The saturation field of the spin-(½, 1) Heisenberg chain

Each cell n ∈ ℤ has spins aₙ and bₙ of lengths ½ and 1 (ħ = 1), and

H = H₀ − h Sᶻ_total, with H₀ = Σₙ [aₙ·bₙ + bₙ·aₙ₊₁].

Bracket h_sat, the least h at which the polarized state is a ground state.

Upper bounds are rounded up, after adding a tiny safety margin.

The polarized state has ⟨H₀⟩ = 1 per cell. A magnon (one spin lowered by a step) of momentum k costs an eigenvalue of h + T, where the Hermitian matrix T has

T_aa = −2, T_bb = −1, T_ab = 0.5√2 (1 + e^(−ik)).

With u = cos k, det(h + T) = h² − 3h − u + 1. This is h(h − 3) at k = 0 and (h − 2)(h − 1) at k = π. Over all k, the largest root in h occurs at k = 0. Below it a magnon lowers the energy, so h_sat ≥ h₁ = 3, where det(h + T) = −(u − 1).

For each spin let ν = s − Sᶻ and β = S⁺/√(2s). Then, summing the quadratic form over sites, H = const + β†(h + T)β + V, with

V = Σₙ [ν(aₙ)ν(bₙ) + ν(bₙ)ν(aₙ₊₁) + (h − 1) ν(bₙ)(ν(bₙ) − 1)/2].

At h = 3, with |A|² = A†A, β†(h + T)β = Σₙ [(1/2) |a⁺ₙ + b⁺ₙ|² + (1/2) |b⁺ₙ + a⁺ₙ₊₁|²]. Every part is nonnegative at h₁, so h_sat = h₁ exactly.

For comparison, H is the sum of the translates of

K = a₁·b₁ + b₁·a₂ − h[(1/2) (aᶻ₁ + aᶻ₂) + bᶻ₁],

whose polarized state lies below all its states with 1, 2, 3 and 4 magnons beyond h ≈ 3.00000, 2.434, 0.900 and 0.000, so h_sat ≤ 3.00001.

With coupling g on bₙ·aₙ₊₁, the cluster b₁…b₃ confirms each h₁ as h_sat to 0.00001:

g | h₁ | reached at
−1 | √2 ≈ 1.4142 | k = π
0.25 | 1.875 | k = 0
0.5 | 2.25 | k = 0
1.5 | 3.75 | k = 0
2 | 4.5 | k = 0
3 | 6 | k = 0